A one-dimensional cluster A₃B₂ with contact forces

The real line holds three bosons A of mass 9 and two bosons B of mass 5. H = Σpᵢ²/2mᵢ + Σgᵢⱼδ(xᵢ − xⱼ) over ten pairs (ħ = 1), where g(AA) = −1, g(AB) = −1 and g(BB) = −1. Is A₃B₂ stable, and where is the bottom E of its spectrum?

Decimal bounds, including those on the margin of stability, are rounded outwards (lower ones down, upper ones up). Percentages come from the printed bounds.

A pair of reduced mass μ has the cusp exp(−κ|x|), with κ = −μg: κ(AA) = 1 × 9/2 = 9/2, κ(AB) = 1 × 45/14 = 45/14 and κ(BB) = 1 × 5/2 = 5/2. So A₂ is bound at −½ × 9/2 × 1 = −9/4, AB is bound at −½ × 45/14 × 1 = −45/28 and B₂ is bound at −½ × 5/2 × 1 = −5/4.

Hall–Post: the internal kinetic energy is the sum of the pairs' relative ones with weights (mᵢ + mⱼ)/37, and each weight divides that pair's energy. That gives E ≥ −3 × (9/4)/(18/37) − 6 × (45/28)/(14/37) − (5/4)/(10/37) = −8621/196 ≥ −43.9847.

Barta: E is at least the least Hψ/ψ of any positive ψ. The product ψ of the ten cusps cancels every δ, and decays in each gap at the rate a = Σκ of the pairs spanning it. With vᵢ = −∂ᵢ ln ψ/mᵢ, the six orderings up to reflection have
ordering | a | v | Hψ/ψ = −Σ½mv² | probability, rounded to sum to 1
AAABB | 108/7, 153/7, 135/7, 85/7 | −12/7, −5/7, 2/7, 10/7, 17/7 | −648/49 − 225/98 − 18/49 − 250/49 − 1445/98 = −1751/49 | 0.2201
AABAB | 108/7, 153/7, 148/7, 85/7 | −12/7, −5/7, 1/7, 1, 17/7 | −648/49 − 225/98 − 5/98 − 9/2 − 1445/98 = −1706/49 | 0.2008
AABBA | 108/7, 153/7, 148/7, 108/7 | −12/7, −5/7, 1/7, 8/7, 12/7 | −648/49 − 225/98 − 5/98 − 160/49 − 648/49 = −1571/49 | 0.1580
ABAAB | 108/7, 148/7, 148/7, 85/7 | −12/7, −8/7, 0, 1, 17/7 | −648/49 − 160/49 − 9/2 − 1445/98 = −1751/49 | 0.2075
ABABA | 108/7, 148/7, 148/7, 108/7 | −12/7, −8/7, 0, 8/7, 12/7 | −648/49 − 160/49 − 160/49 − 648/49 = −1616/49 | 0.0817
BAAAB | 85/7, 148/7, 148/7, 85/7 | −17/7, −1, 0, 1, 17/7 | −1445/98 − 9/2 − 9/2 − 1445/98 = −1886/49 | 0.1319
The least value, in BAAAB, proves E ≥ −1886/49 ≥ −38.4898. The probabilities go as 1/Πa, halved for ABABA and BAAAB with no separate mirror image, and averaging with their unrounded values gives E ≤ −35.1080.

The v need not be a gradient. Squaring ∂ᵢ + mᵢvᵢ proves E ≥ −max Σ½mv² whenever the separation speeds of two neighbours, before and after their exchange, add up to at least −2g: 2 for AA, 2 for AB and 2 for BB. The optimum rounds to this, with v reversed and negated in mirror images.
ordering | v | Σ½mv²
AAABB | −1.71, −0.71, 0.29, 1.4, 2.4 | 35.10535
AABAB | −1.74, −0.74, 0.17, 1.06, 2.36 | 35.14085
AABBA | −1.77, −0.77, 0.13, 1.13, 1.83 | 35.07065
ABAAB | −1.77, −1.06, 0.03, 1.03, 2.33 | 35.2574
ABABA | −1.8, −1.1, 0, 1.1, 1.8 | 35.21
BAAAB | −2.29, −1, 0, 1, 2.29 | 35.2205
In AAABB, for instance, AA has 2 × 1 = 2, AB has 1.11 + 0.89 = 2 with AABAB and BB has 2 × 1 = 2. Hence E ≥ −35.2574.

For an upper bound, let the rate in a gap depend freely on the two groups that it separates: a = 15.7 for A–A₂B₂, 11.8 for B–A₃B, 22.1 for A₂–AB₂, 21.2 for AB–A₂B and 19.1 for B₂–A₃.
ordering | probability, rounded to sum to 1 | v | Σ½mv² | contacts Σga
AAABB | 0.2225 | −157/90, −32/45, 1/3, 1.46, 2.36 | 35.72 | −15.7 − 22.1 − 19.1 − 11.8 = −68.7
AABAB | 0.2004 | −157/90, −32/45, 0.18, 47/45, 2.36 | 34.88 | −15.7 − 22.1 − 21.2 − 11.8 = −70.8
AABBA | 0.1507 | −157/90, −32/45, 0.18, 1.1, 157/90 | 32.77 | −15.7 − 22.1 − 21.2 − 15.7 = −74.7
ABAAB | 0.2089 | −157/90, −1.1, 0, 47/45, 2.36 | 35.55 | −15.7 − 21.2 − 21.2 − 11.8 = −69.9
ABABA | 0.0785 | −157/90, −1.1, 0, 1.1, 157/90 | 33.44 | −15.7 − 21.2 − 21.2 − 15.7 = −73.8
BAAAB | 0.1390 | −2.36, −47/45, 0, 47/45, 2.36 | 37.67 | −11.8 − 21.2 − 21.2 − 11.8 = −66
The unrounded entries give E ≤ −35.1361, and sums of 3, 8 and 24 such functions, with identical particles told apart and then symmetrized, give −35.1405, −35.1459 and −35.1466 (2.2 s).

Against E ≤ −35.1466, relative gaps are 25% for Hall–Post, 9.5% for Barta and 0.050% for the unrounded v, whose bound is −35.1641 (10 ms). Uncertified, the optimum's multipliers (and the trial state) give probability 0.224 (0.223) to AAABB, 0.210 (0.210) to ABAAB and 0.200 (0.200) to AABAB, the trial state's three likeliest orderings, while ⟨δ⟩ is 8.04 (8.07) for AA, 6.72 (6.71) for AB and 5.88 (5.84) for BB.

The same bound on the fragments gives thresholds of at least −19.2284 for B + A₃B, at least −16.5074 for A + A₂B₂, −41/4 for B₂ + A₃, at least −8.8747 for AB + A₂B and at least −8.2018 for A₂ + AB₂. So A₃B₂ is stable, by at least 15.9182, or about 45% of |E|.